A correlation in the three-state Potts ferromagnet on the edge-decorated cubic lattice

The infinite edge-decorated cubic lattice has sites A, B, C and D in each cell (x,y,z). The bonds are A–C, A–C(0,0,−1), B–C, B–C(−1,0,0), C–D, C–D(0,−1,0) and their translates, where a bare letter means cell 0. Each site has one of the colours a, b, c, and δᵢⱼ is 1 for equal colours and 0 otherwise. The Boltzmann weight has a factor 3^δᵢⱼ for each bond. Bound ⟨δᵢⱼ⟩ on sites B and C(−1,0,0), averaged over the lattice's symmetries, in any periodic Gibbs state.

Bounds are rounded outwards (lower ones down, upper ones up), and the gaps between them come from the printed numbers.

Averaging over lattice symmetries and permuting the colours keeps a state Gibbs. In a Gibbs state any finite set of free sites has Boltzmann probabilities given its boundary (the Dobrushin–Lanford–Ruelle equations), but the boundary's distribution is unknown. So any quantity's average lies between its least and greatest conditional mean, and terms that average to zero by symmetry may be added to it first. The tables give these conditional means, with one boundary state for each distinct row of means, and in each ⟨X⟩ is the wanted average.

Let site 0 = A be free, with the boundary 1 = C, 2 = C(0,0,−1). Take X = (δ₀₁ + δ₀₂)/2.
boundary | odds a:b:c | X
aa | 9:1:1 | 9/11
ab | 3:3:1 | 3/7
X is least at ab, so ⟨X⟩ ≥ 3/7. X is greatest at aa, so ⟨X⟩ ≤ 9/11.

Let sites 0 = C(0,0,−1) and 1 = A be free, with the boundary 2 = A(0,0,−1), 3 = B(0,0,−1), 4 = B(1,0,−1), 5 = D(0,0,−1), 6 = D(0,−1,−1), 7 = C. Take X = δ₀₁ and Y = (δ₀₂ + δ₀₃ + δ₀₄ + δ₀₅ + δ₀₆ + δ₁₇)/6. By symmetry ⟨X⟩ = ⟨Y⟩.
boundary | odds aa:ab:ac:ba:bb:bc:ca:cb:cc | X | Y | X − (1/3)(X − Y) | X + (1/13)(X − Y)
aaaaaa | 2187:243:243:3:3:1:3:1:3 | 0.816 | 0.965 | 0.866 | 0.805
aaaaab | 729:729:243:1:9:1:1:3:3 | 247/573 | 0.896 | 0.586 | 0.395
aaaaba | 729:81:81:9:9:3:3:1:3 | 741/919 | 721/919 | 0.799 | 0.8080
aaaabb | 243:243:81:3:27:3:1:3:3 | 273/607 | 429/607 | 0.535 | 0.430
aaaabc | 243:81:243:3:9:9:1:1:9 | 261/599 | 425/599 | 0.527 | 0.415
aaabba | 243:27:27:27:27:9:3:1:3 | 273/367 | 215/367 | 0.691 | 0.756
aaabbb | 81:81:27:9:81:9:1:3:3 | 33/59 | 31/59 | 0.548 | 0.562
aaabbc | 81:27:81:9:27:27:1:1:9 | 117/263 | 135/263 | 0.468 | 0.440
aaabca | 81:9:9:3:3:1:3:1:3 | 87/113 | 199/339 | 0.709 | 0.784
aaabcb | 27:27:9:1:9:1:1:3:3 | 13/27 | 41/81 | 0.490 | 0.480
aabbca | 27:3:3:9:9:3:3:1:3 | 39/61 | 77/183 | 0.566 | 0.656
aabbcc | 9:3:9:3:9:9:1:1:9 | 27/53 | 61/159 | 223/477 | 0.519
X − (1/3)(X − Y) is least at aabbcc, so ⟨X⟩ ≥ 223/477. X + (1/13)(X − Y) is greatest at aaaaba, so ⟨X⟩ ≤ 0.8080.

Let sites 0 = B(0,0,−1), 1 = C(0,0,−1) and 2 = A be free, with the boundary 3 = C(−1,0,−1), 4 = A(0,0,−1), 5 = B(1,0,−1), 6 = D(0,0,−1), 7 = D(0,−1,−1), 8 = C. Take X = (δ₀₁ + δ₁₂)/2, Y = (δ₀₃ + δ₁₄ + δ₁₅ + δ₁₆ + δ₁₇ + δ₂₈)/6, V = (δ₀₈ + δ₂₃)/2 and W = (δ₃₆ + δ₃₇ + δ₆₈ + δ₇₈)/4. By symmetry ⟨X⟩ = ⟨Y⟩ and ⟨V⟩ = ⟨W⟩.
boundary | X | Y | V | W | X − (5/21)(X − Y) + (1/22)(V − W) | X + (1/6)(X − Y)
aaaaaa | 0.8143 | 0.9315 | 0.8143 | 1 | 0.834 | 0.795
aaaaab | 0.622 | 0.861 | 183/707 | 1/2 | 0.668 | 0.582
aaaaba | 2757/3463 | 2577/3463 | 2757/3463 | 1/2 | 0.797 | 2787/3463
aaaabb | 0.6193 | 0.6634 | 0.2573 | 1/2 | 0.619 | 0.612
aaaabc | 201/329 | 219/329 | 83/329 | 1/4 | 0.624 | 0.602
aaabba | 0.697 | 0.555 | 0.697 | 0 | 0.695 | 0.721
aaabbb | 177/287 | 0.5275 | 0.2557 | 1/2 | 0.584 | 0.632
aaabbc | 0.5524 | 0.4963 | 0.2172 | 0 | 0.549 | 0.562
aaabca | 339/461 | 0.543 | 339/461 | 0 | 0.723 | 0.767
aaabcb | 71/119 | 169/357 | 29/119 | 1/4 | 0.567 | 0.617
aabaaa | 2757/3463 | 2577/3463 | 2757/3463 | 1 | 0.774 | 2787/3463
aabaac | 201/329 | 219/329 | 83/329 | 1/2 | 0.613 | 0.602
aababa | 0.697 | 0.555 | 0.697 | 1/2 | 0.672 | 0.721
aababc | 0.5524 | 0.4963 | 0.2172 | 1/4 | 0.538 | 0.562
aabaca | 339/461 | 0.543 | 339/461 | 1/2 | 0.700 | 0.767
aabacc | 71/119 | 169/357 | 29/119 | 1/2 | 0.556 | 0.617
aabbba | 177/347 | 0.586 | 177/347 | 0 | 0.551 | 0.497
aabbbc | 0.4654 | 0.5843 | 0.1649 | 0 | 0.501 | 0.446
aabbca | 183/317 | 415/951 | 183/317 | 0 | 0.570 | 0.601
aabbcc | 159/301 | 383/903 | 61/301 | 1/4 | 0.501 | 0.546
aabccb | 159/301 | 383/903 | 61/301 | 0 | 0.513 | 0.546
abbaaa | 0.6973 | 0.5554 | 0.6973 | 1 | 0.650 | 0.721
abbaac | 0.5524 | 0.4963 | 0.2172 | 1/2 | 0.526 | 0.562
abbaba | 177/347 | 0.586 | 177/347 | 1/2 | 0.529 | 0.497
abbabc | 0.4654 | 0.5843 | 0.1649 | 1/4 | 0.4898 | 0.446
abbaca | 183/317 | 415/951 | 183/317 | 1/2 | 0.547 | 0.601
abbacc | 159/301 | 383/903 | 61/301 | 1/2 | 0.490 | 0.546
abbbba | 0.440 | 0.786 | 0.440 | 0 | 0.542 | 0.382
abbbbc | 0.4358 | 0.7870 | 0.1472 | 0 | 0.526 | 0.377
abbbca | 0.458 | 0.584 | 0.458 | 0 | 0.509 | 0.437
abbcca | 0.47557 | 0.45165 | 0.47557 | 0 | 0.491 | 0.480
abcaaa | 339/461 | 0.543 | 339/461 | 1 | 0.678 | 0.767
X − (5/21)(X − Y) + (1/22)(V − W) is least at abbabc, so ⟨X⟩ ≥ 0.4898. X + (1/6)(X − Y) is greatest at aaaaba and aabaaa, so ⟨X⟩ ≤ 2787/3463.

Using every such identity gives a linear program for the boundary states' probabilities. Each row below adds one set of free sites, which replaces any that it contains. Gaps are relative to |⟨δᵢⱼ⟩ − 1/3|, the distance from random states, which is 0.275 at the Monte Carlo estimate ⟨δᵢⱼ⟩ ≈ 0.608.
region added | unknowns | ⟨δᵢⱼ⟩ ≥ | ⟨δᵢⱼ⟩ ≤ | gap | time
each single site | 16 | 0.428 | 0.819 | 142% | 0.02 s
C(0,0,−1), A | 34 | 0.482 | 0.793 | 113% | 0.02 s
A, C, A(0,0,1) | 26 | 0.501 | 0.779 | 101% | 0.02 s
B(0,0,−1), C(0,0,−1), A | 76 | 0.534 | 0.773 | 87% | 0.06 s
D(0,−1,−1), B(0,0,−1), C(0,0,−1), A | 57 | 0.543 | 0.773 | 84% | 0.08 s
A, B, C, B(1,0,0), A(0,0,1) | 57 | 0.558 | 0.773 | 78% | 0.2 s
D(0,−1,0), A, B, C, B(1,0,0), A(0,0,1) | 34 | 0.558 | 0.773 | 78% | 0.4 s
D(0,−1,0), A, B, C, D, B(1,0,0), A(0,0,1) | 14 | 0.558 | 0.773 | 78% | 0.2 s

In row 5, the range is [0.455, 0.811] from one region and its own symmetries alone, the same with identities between single sites and [0.536, 0.773] with those between pairs. With the weight 3^(δᵢⱼ) changed to w^(δᵢⱼ), row 5 gives [0.424, 0.440] at w = 3/2, [0.482, 0.560] at w = 2, [0.588, 0.922] at w = 5 and [0.610, 0.970] at w = 8.